Blume–Capel model on the flattened diamond lattice, with J₁, J₂, J₃, h and D

The infinite flattened diamond lattice has sites (0,0,0), (1,1,1), repeated with periods (0,0,4), (2,0,2) and (0,2,2), with metric R² = 7x² + 7y² + z². Each site has a spin S = 0 or ±1, and H = Σ J SᵢSⱼ + Σ D Sᵢ² − Σ h Sᵢ, counting each pair once, with couplings labelled by symmetry class.

class | R² | example | pairs per site
1 | 15 | (0,0,0) to (1,1,1) | 2
2 | 16 | (0,0,0) to (0,0,4) | 1
3 | 23 | (0,0,0) to (−1,1,3) | 2

Bound the ground-state energy per site, E₀, for (J₁, J₂, J₃, h, D) = (−5, 4, −1, 1, 7), (12, 7, −9, 5, 23) and (−4, 2, 3, 3, 1).

With spatial averages M = ⟨S⟩, Q = ⟨S²⟩ and C = ⟨SᵢSⱼ⟩, the energy per site is E = 2J₁C₁ + J₂C₂ + 2J₃C₃ − hM + DQ. An inequality that holds in every state of a small cluster can be averaged over all the cluster's symmetry images. That makes it a linear constraint on these moments in any configuration, periodic or not. Below, a, b, c, … are the values on a cluster's sites, in order, and brackets give the classes of their pairs. Each step adds a constraint that the last optimum violates, and minimizes E again. The steps were picked from a wider search, with the final certificate known.

For (−5, 4, −1, 1, 7), E = −M + 7Q − 10C₁ + 4C₂ − 2C₃. Term by term, E ≥ −17 at the moments (M, Q, C₁, C₂, C₃) = (1, 0, 1, −1, 1).
On the site a (0,0,0), the integer N = a has ⟨N⟩ = M and ⟨N²⟩ = Q, so N(N−1) ≥ 0 gives L₁ = −M + Q ≥ 0. It was −1 at the last optimum; now linear programming gives E ≥ −16 at (0, 0, 1, −1, 1).
On the triangle a (0,0,0), b (1,1,1), c (0,0,4) [ab in class 1; ac in 2; bc in 3], a² + c² − ab + 2ac − bc ≥ 0 in all 3³ states, so L₂ = 2Q − C₁ + 2C₂ − C₃ ≥ 0. It was −4; now E ≥ −8 at (0, 0, 1, 0, −1).
On the tetrahedron a (1,−1,−1), b (0,0,0), c (1,1,1), d (2,0,2) [ab, bc, cd in 1; ad in 3], a² + b² + c² + d² − 2ab + ad − bc − 2cd ≥ 0 in all 3⁴ states, so L₃ = 4Q − 5C₁ + C₃ ≥ 0. It was −6; now E ≥ −6 at (1, 1, 1, 0, 1).
On the sites of L₂, −ab + ac − bc ≥ −1 in all 3³ states, so L₄ = 1 − C₁ + C₂ − C₃ ≥ 0. It was −1; now E ≥ −10/3 at (1, 1, 2/3, −1, −2/3).
On the parallelogram a (0,0,0), b (1,1,1), c (0,0,4), d (1,1,5), add these lines, whose means follow the arrows:
  −(a + d) → −2M
  a² + b² + c² + d² → 4Q
  −2(ab + cd) → −4C₁
  2(ac + bd) → 4C₂
  −3bc → −3C₃
Over 3⁴ states the least sum is −1, so L₅ = 1 − 2M + 4Q − 4C₁ + 4C₂ − 3C₃ ≥ 0. It was −5/3; now E ≥ −5/2 at (1/6, 1, 2/3, −1, −2/3).
On the sites of L₃, −ab + ad − bc − cd ≥ −2 in all 3⁴ states, so L₆ = 2 − 3C₁ + C₃ ≥ 0. It was −2/3; now E ≥ −12/5 at (0, 4/5, 3/5, −3/5, −1/5).
The certificate is E + 12/5 = (1/5)L₂ + (23/20)L₃ + (8/5)L₄ + (1/2)L₅ + (3/20)L₆, in which no term is negative. From above, a search of periodic cells suggests S = 0 where z ≡ 0, 5 mod 10; S = −1 for 6, 7, 8, 9; otherwise S = +1 (10-site cell). Per cell SᵢSⱼ sums to 12 over 20, −6 over 10 and −4 over 20 pairs, which matches the optimum, so E₀ = −12/5.
Relative to the ordering energy (a uniformly random configuration’s energy minus this one’s), 14/3 + 12/5 = 106/15, the gap went 207%, 192%, 79%, 51%, 13%, 1.4%, 0, and dropping one constraint reopens it to 1.4% (L₂), 65% (L₃), 23% (L₄), 11% (L₅) or 1.4% (L₆). For general couplings the multipliers are (4J₁ + 8J₂ + 12J₃ − 5h + D)/10 on L₂, (4D − 4J₁ − 8J₂ − 12J₃ − 5h)/20 on L₃, (−4J₁ − 3J₂ − 12J₃ − 5h − D)/5 on L₄, h/2 on L₅ and (12J₂ + 28J₃ + 5h − 4J₁ − 6D)/20 on L₆. Varying h alone, the proof holds for 2/5 ≤ h ≤ 7/5. Above 7/5 the structure is beaten by S = +1 everywhere, with moments (1, 1, 1, 1, 1).

For (12, 7, −9, 5, 23), E = −5M + 23Q + 24C₁ + 7C₂ − 18C₃. With L₁ to L₆, E ≥ −42 at (0, 0, −1, 0, 1).
On the sites of L₃, a² + d² + ab − 2ad + bc + cd ≥ −1 in all 3⁴ states, so L₇ = 1 + 2Q + 3C₁ − 2C₃ ≥ 0. It was −4; now E ≥ −155/11 at (10/11, 10/11, −7/11, −1, 5/11).
On (0,0,0), (0,0,4) [in class 2], (a+b)(a+b−1) ≥ 0 gives L₈ = −M + Q + C₂ ≥ 0. It was −1; now E ≥ −46/5 at (0, 1, −3/5, −1, 3/5).
On the sites of L₃, ab − ad + bc + cd ≥ −2 in all 3⁴ states, so L₉ = 2 + 3C₁ − C₃ ≥ 0. It was −2/5; now E ≥ −64/7 at (1/7, 6/7, −3/7, −5/7, 5/7).
On the parallelogram a (1,1,−3), b (0,0,0), c (1,1,1), d (0,0,4), add:
  −(a + d) → −2M
  2(a² + b² + c² + d²) → 8Q
  −4bc → −4C₁
  3(ac + bd) → 6C₂
  −3(ab + cd) → −6C₃
Over 3⁴ states the least sum is 0, so L₁₀ = −M + 4Q − 2C₁ + 3C₂ − 3C₃ ≥ 0. It was −1/7; now E ≥ −100/11 at (1/11, 9/11, −5/11, −8/11, 7/11).
The certificate is E + 100/11 = (7/11)L₂ + (86/11)L₇ + (51/11)L₈ + (7/11)L₉ + (4/11)L₁₀. Take S = 0 where z ≡ 0, 4 mod 11; S = −1 for 1, 3, 6, 9; otherwise S = +1 (22-site cell). Per cell SᵢSⱼ sums to −20 over 44, −16 over 22 and 28 over 44 pairs, which matches the optimum, so E₀ = −100/11.
Relative to the ordering energy, 46/3 + 100/11 = 806/33, the gap went 135%, 20%, 0.45%, 0.21%, 0, and dropping one constraint reopens it to 1.2% (L₂), 47% (L₇), 16% (L₈), 0.45% (L₉) or 0.21% (L₁₀). The simpler choice of S = 0 where z ≡ 1, 5 mod 8; S = −1 for 0, 3, 6; otherwise S = +1 (8-site cell) has moments (0, 3/4, −1/2, −3/4, 1/2), so the certificate's nonzero term is L₁₀ = 1/4, and it lies (4/11)·(1/4) = 1/11 above the lower bound.

For (−4, 2, 3, 3, 1), E = −3M + Q − 8C₁ + 2C₂ + 6C₃. With L₁ to L₁₀, E ≥ −32/3 at (1, 1, 1/3, 0, −1).
On (0,0,0), (−1,1,3) [in class 3], (a+b)(a+b−1) ≥ 0 gives L₁₁ = −M + Q + C₃ ≥ 0. It was −1; now E ≥ −29/3 at (0, 1, 1/3, −1, −1).
On the sites of L₂, ab + ac + bc ≥ −1 in all 3³ states, so L₁₂ = 1 + C₁ + C₂ + C₃ ≥ 0. It was −2/3; now E ≥ −9 at (2/7, 1, 3/7, −5/7, −5/7).
On the sites of L₁₁, −a − b + ab ≥ −1 in all 3² states, so L₁₃ = 1 − 2M + C₃ ≥ 0. It was −2/7; now E ≥ −61/7 at (1/7, 6/7, 3/7, −5/7, −5/7).
On a (2,0,−2), b (0,0,0), c (1,1,1), d (2,0,2), e (0,0,4), add:
  −(a + e) − 2c → −4M
  2c² → 2Q
  −3(bc + cd) → −6C₁
  2(ac + ce) → 4C₃
  2bd − (ab + de) → 0, in a further class 4, with R² = 32
Over 3⁵ states the least sum is −4, so L₁₄ = 2 − 2M + Q − 3C₁ + 2C₃ ≥ 0. It was −1/7; now E ≥ −95/11 at (2/11, 1, 5/11, −9/11, −7/11).
On the sites of L₈, −a − b + ab ≥ −1 in all 3² states, so L₁₅ = 1 − 2M + C₂ ≥ 0. It was −2/11; now E ≥ −60/7 at (1/7, 1, 3/7, −5/7, −5/7).
The certificate is E + 60/7 = (31/14)L₆ + (23/14)L₁₂ + (1/7)L₁₃ + L₁₄ + (5/14)L₁₅. Take S = −1 where z ≡ 0, 1, 2 mod 7; otherwise S = +1 (14-site cell). Per cell SᵢSⱼ sums to 12 over 28, −10 over 14 and −20 over 28 pairs, which matches the optimum, so E₀ = −60/7.
Relative to the ordering energy, 2/3 + 60/7 = 194/21, the gap went 23%, 12%, 4.6%, 1.5%, 0.70%, 0, and dropping one constraint reopens it to 14% (L₆), 12% (L₁₂), 1.5% (L₁₄) or 0.70% (L₁₅). Dropping just L₁₃ costs nothing. As M = 1/7 + (1/14)L₆ + (3/14)L₁₂ − (2/7)L₁₃ − (3/14)L₁₅, any configuration within ε of E₀ has 1/7 − 2ε ≤ M ≤ 1/7 + (3/23)ε.

The searches whose results were kept took 1 s.